³⁵Cl in the d5/2–s1/2–d3/2 shell model with a contact force, spin 1/2

³⁵Cl is modelled as nine protons and ten neutrons outside an inert ¹⁶O core, in the finite basis of the orbits 0d5/2, 1s1/2 and 0d3/2 at ε = 0, 0.9 and 5.1 MeV. They interact only through the contact force −C b³ δ(r₁ − r₂), for oscillator orbitals of length b, with C = 80 MeV for pairs of isospin 0 and 60 MeV for isospin 1. Bound E, the lowest of the 199 levels with spin I = 1/2.

Bounds are rounded outwards (lower ones down, upper ones up). Gaps come from the printed numbers.

Diagonal elements of the interaction V, in MeV:
d5/2–d5/2, J = 0…5: −3.00, −2.17, −0.69, −1.22, −0.29, −1.90
d5/2–s1/2, J = 2, 3: −0.63, −1.59 (T = 0) and −0.71, 0 (T = 1)
d5/2–d3/2, J = 1…4: −4.80, −1.90, −0.99, −1.90 (T = 0) and 0, −0.34, 0, −1.14 (T = 1)
s1/2–s1/2, J = 0, 1: −2.44, −3.25
s1/2–d3/2, J = 1, 2: −1.59, −0.95 (T = 0) and 0, −0.48 (T = 1)
d3/2–d3/2, J = 0…3: −2.00, −1.60, −0.40, −1.60
Between J = 0 pairs in d5/2, s1/2, d3/2, V ≈ [−3.00, −1.03, −2.45; −1.03, −2.44, −0.84; −2.45, −0.84, −2.00].

Average over all determinants of protons (d5/2)⁶ (s1/2)² (d3/2)¹, neutrons (d5/2)⁶ (s1/2)² (d3/2)². Pair counts times means of the unrounded V, isospin 0 then 1, are 21·(−1.7143) + 45·(−0.6000) for d5/2–d5/2, 12·(−1.1905) + 36·(−0.2976) for d5/2–s1/2, 9·(−2.0000) + 27·(−0.5000) for d5/2–d3/2, 3·(−3.2540) + 3·(−2.4405) for s1/2–s1/2, 3·(−1.1905) + 9·(−0.2976) for s1/2–d3/2 and 1.25·(−1.6000) + 1.75·(−0.6667) for d3/2–d3/2. With Σε = 18.9, this centroid, taken without regard to spin, is −127.10.

H is the sum over 171 pairs of V + (ε₁ + ε₂)/18, whose lowest eigenvalues, with their (J, T), are at least −7.219 (1, 0), −5.372 (0, 1), −2.864 (3, 0), −2.693 (2, 0) and −2.585 (1, 0). So E ≥ 171·(−7.219) ≥ −1234.45. By Sasaki's bound one pair state holds at most (19 − 1)/2 = 9 pairs, so filling the multiplets gives E ≥ 27·(−7.219) + 27·(−5.372) + 63·(−2.864) + 45·(−2.693) + 9·(−2.585) ≥ −664.84.

Minimizing ⟨H⟩ over two-body density matrices that obey necessary conditions gives a lower bound. Coupled to good angular momentum, the matrix has 63 entries, with ⟨I²⟩ = 3/4 and ⟨T²⟩ ≥ 3/4. D, Q and G require ⟨O†O⟩ ≥ 0 for O = aa, a†a† and a†a, and T1 and T2 require ⟨O†O + OO†⟩ ≥ 0 for a†a†a† and a†a†a, in blocks labelled by the rank and isospin of O. Where a row's optimum clearly violates a block not yet imposed, one is named.
conditions | blocks, largest size | E ≥ | gap | violated eigenvalue | time
D | 10, 5 | −647.58 | 17192% | G(1, 0): −31 | 30 ms
DQ | 20, 5 | −150.18 | 667% | G(2, 0): −0.43 | 40 ms
DG | 22, 8 | −140.49 | 345% | Q(2, 0): −0.18 | 60 ms
DQG | 32, 8 | −136.86 | 224% | T2(3/2, 1/2): −0.066 | 90 ms
+T1 | 45, 22 | −136.86 | 224% | T2(3/2, 1/2): −0.066 | 0.2 s
+T2 | 60, 66 | −135.74 | 187% | – | 0.9 s
From above, diagonalization (1,935 states, 1 s) gives −130.11. So −135.74 ≤ E ≤ −130.11 MeV, with the lower bound from the +T2 row, whose own certificate isn't printed. Gaps to that upper bound are shares of 3.01 MeV, the trial state's gain below the centroid.

In the trial state, the DQG certificate's squares make up its gap of 6.75 MeV (G 75%, Q 25%). Of its 12 G blocks, these matter most. Listed, from unrounded values, are the lowest eigenvalue at the DQ optimum, the MeV lost if the block is dropped, its squares' value in the trial state, and the main transitions in its leading square.
block | eigenvalue | loss | value | transitions
(1, 0) | −0.27 | 2.8 | 0.61 | 62% d3/2→d5/2, 15% d3/2→d3/2, 12% s1/2→s1/2
(3, 0) | −0.26 | 2.7 | 0.66 | 48% d3/2→d5/2, 37% d5/2→d5/2, 12% d3/2→d3/2
(2, 0) | −0.43 | 1.8 | 1.86 | 42% s1/2→d5/2, 33% d3/2→s1/2, 18% d5/2→s1/2
(1, 1) | −0.08 | 1.0 | 1.50 | 46% d3/2→d5/2, 24% d5/2→d5/2, 16% s1/2→s1/2
(2, 1) | −0.12 | 0.10 | 0.41 | 31% d3/2→s1/2, 25% s1/2→d5/2, 24% d3/2→d5/2

The orbits' occupations (uncertified), and the number of pairs in the fullest J = 0 isotriplet:
optimum | d5/2 | s1/2 | d3/2 | pairs
DQ | 10.15 | 3.13 | 5.72 | 4.13
DQG | 10.75 | 3.47 | 4.78 | 2.91
+T1 | 10.75 | 3.47 | 4.78 | 2.91
+T2 | 10.89 | 3.66 | 4.45 | 3.09
diagonalization | 11.20 | 2.94 | 4.85 | 3.04

The lowest level of each of these spins, with the same H, has these two lower bounds and upper bound:
I | DQG | +T2 | E ≤
1/2 | −136.86 | −135.74 | −130.11
3/2 | −136.48 | −135.37 | −132.69
5/2 | −135.84 | −134.62 | −129.78
7/2 | −134.91 | −133.44 | −129.51
9/2 | −133.63 | −131.80 | −128.67
11/2 | −131.92 | −129.68 | −124.46
13/2 | −129.62 | −127.04 | −123.39
These figures can't order I = 1/2, 5/2 or 7/2 against I = 3/2. Above the I = 3/2 level, I = 9/2 lies at 0.89 to 6.70, I = 11/2 lies at 3.01 to 10.91 and I = 13/2 lies at 5.65 to 11.98 MeV.